Whole electrons as constraints: HSiF⁺ as the Si–F bond stretches, (7e, 6o)

The model geometry is Cs, with these bond lengths in Å: Si–F 1.57; Si–H 1.52. Angle: H–Si–F 114°. From there Si–F is set to r = 1.57, 2.3, 2.7 and 3.1 Å, the pieces moving rigidly. At each point H is the Coulomb Hamiltonian of 7 electrons in the 6 active orbitals of a ²A′ CASSCF/cc-pVDZ solution, with 8 inner orbitals (7 a′, 1 a″) kept full. This finite model is defined by its integrals in double precision, and its lower bounds say nothing about the continuum.

The active orbitals are rotated to diagonalize their Löwdin population on one side of the bond, A (F), assigned to A if that exceeds ½, and made natural within each side. At 3.1 Å, A has orbitals 1, 2, 3 and 4 of these (Cs labels), where outer means beyond the valence shells:
1 (a″): F 2pπ
2 (a′): F 2p
3 (a′): F 2p
4 (a″): outer F p
5 (a′): on Si; Si 3s 72%, Si 3p 25%
6 (a′): Si 3p

E(r) is H's lowest doublet eigenvalue, in millihartree (mEh) from −388.688 hartree, and the stretching energy is E(3.1 Å) − E(1.57 Å). Do the density-matrix lower bounds share out fractions of an electron, and what does it buy to forbid that?

Energy bounds are rounded outwards (lower ones down, upper ones up). The gaps and percentages that follow come from the printed numbers.

⟨H⟩ is linear in the one- and two-electron density matrices (the moments), so its minimum under conditions that every state obeys is a lower bound, here certified in interval arithmetic. The minimizing moments are called the optimum. With annihilators a, occupations n = a†a and their total N, ⟨B†B⟩ ≥ 0 for any linear combination B of monomials aa (D), a†a† (Q) or a†a (G). For aaa (T1) or a†aa (T2), the three-electron terms cancel in ⟨B†B + BB†⟩ ≥ 0. With S_z = S = 1/2, the sum rules are ⟨X(N↑ − 4)⟩ = ⟨X(N↓ − 3)⟩ = ⟨XS₊⟩ = 0 for X = 1 or a†a.

A count K, meaning a sum of occupations with integer coefficients, has integer eigenvalues, so ⟨(K − j)(K − j − 1)⟩ ≥ 0 for every whole j. This cut is linear in the moments. It says that if ⟨K⟩ has the fractional part f, then K's variance is at least f(1 − f), where G only asks for 0.

Full CI gives a numerically exact trial state Ψ, and a stretching energy of 127.953 mEh. Each lower bound below is followed by its gap to the trial energy, as a share of that. N_A counts the active electrons on A, and is listed by its mean and variance (rounded and uncertified).
r | E ≤ | N_A in Ψ | E ≥ by DQG | its N_A | E ≥ by DQG+T1+T2 | its N_A
1.57 Å | 0.336 | 4.823, 0.584 | −0.773 (0.87%) | 4.821, 0.580 | 0.197 (0.11%) | 4.823, 0.583
2.3 Å | 117.900 | 5.139, 0.224 | 114.77 (2.4%) | 5.132, 0.219 | 117.784 (0.091%) | 5.138, 0.224
2.7 Å | 128.638 | 4.968, 0.036 | 127.005 (1.3%) | 4.967, 0.037 | 128.619 (0.015%) | 4.969, 0.036
3.1 Å | 128.289 | 4.988, 0.012 | 127.543 (0.58%) | 4.987, 0.013 | 128.286 (0.0023%) | 4.988, 0.012
At 3.1 Å neither optimum clearly breaks the cut for N_A, but other counts can still be too sharp. (A's number of orbitals is 4 at 3.1 Å but 3 at 1.57 Å, which shifts N_A between rows by itself.)

At 3.1 Å, Ψ has the leading weights |221020⟩ 0.950, |221002⟩ 0.034, |211021⟩ 0.012, |021220⟩ 0.0031 (digits are occupations), and the mean occupations 1.99, 1.99, 1.00, 0.01, 1.93, 0.08. The DQG optimum has 1.99, 1.99, 1.00, 0.01, 1.93, 0.08. A search over coefficients 0 and ±1 now adds, at first one at a time, cuts that are violated by over 0.001 (n with no arrow counts both spins). Each line describes the optimum under the cuts above it, only the first few are shown, and a sum marked ≈ was taken before rounding. From DQG, each line's cut is the best of up to six tried.

From DQG, where E ≥ 127.543:
K = n₅ + n₆ − n₁ − n₄↑ has the mean 0.0180 and the variance 0.0157, below 0.0180×0.9820 = 0.0177 (in Ψ, 0.0156 and 0.0160). Imposing ⟨K(K − 1)⟩ ≥ 0 gives E ≥ 127.612, with 9.2% of the gap closed.
K = n₂↑ + n₅↑ − n₃↓ − n₅↓ has the mean 0.9900 and the variance 0.0086, below 0.9900×0.0100 = 0.0099 (in Ψ, 0.9943 and 0.0057). Imposing ⟨K(K − 1)⟩ ≥ 0 gives E ≥ 127.615, with 9.7% of the gap closed so far.

At 2.3 Å, the orbitals are 1 [F 2pπ, a″], 2 [F 2p, a′], 3 [F 2p, a′], 4 [outer F p, a″], 5 [on Si, a′] and 6 [Si 3p, a′], with the first 4 on A. Ψ has the leading weights |221020⟩ 0.474, |221011⟩ 0.225, |222010⟩ 0.168, |220021⟩ 0.024, and the mean occupations 1.99, 1.95, 1.19, 0.01, 1.49, 0.37. The DQG optimum has 1.98, 1.94, 1.20, 0.02, 1.50, 0.37.

From DQG, where E ≥ 114.77:
K = n₁ + n₂↓ + n₄ has the mean 2.9550 and the variance 0.0391, below 0.9550×0.0450 = 0.0430 (in Ψ, 2.9629 and 0.0365). Imposing ⟨(K − 2)(K − 3)⟩ ≥ 0 gives E ≥ 114.87, with 3.2% of the gap closed.
K = n₁↓ + n₄↓ + n₅↓ − n₁↑ − n₄↑ has the mean 0.5524 and the variance 0.2461, below 0.5524×0.4476 = 0.2473 (in Ψ, 0.5505 and 0.2481). Imposing ⟨K(K − 1)⟩ ≥ 0 gives E ≥ 114.88, with 3.5% of the gap closed so far.

The lower bounds after up to 11 such cuts each, with the share of each gap that the cut for N_A alone closes, and that all of them close (– if the search found none violated by over 0.001 at the start, or there was no gap):
r | DQG and cuts | N_A alone | all cuts | DQG+T1+T2 and cuts | N_A alone | all cuts
1.57 Å | −0.773 (0.87%) | – | – | 0.197 (0.11%) | – | –
2.3 Å | 114.88 (2.4%) | – | 3.5% | 117.784 (0.091%) | – | –
2.7 Å | 127.054 (1.2%) | – | 3.0% | 128.619 (0.015%) | – | –
3.1 Å | 127.615 (0.53%) | – | 9.7% | 128.286 (0.0023%) | – | –

At 3.1 Å, DQG with cuts (5.4 s, the whole search included) is still looser than DQG+T1+T2 without (3.8 s). In this orbital space the stretching energy is at least 127.543 − 0.336 = 127.207 mEh by DQG, and at least 128.286 − 0.336 = 127.95 by DQG+T1+T2.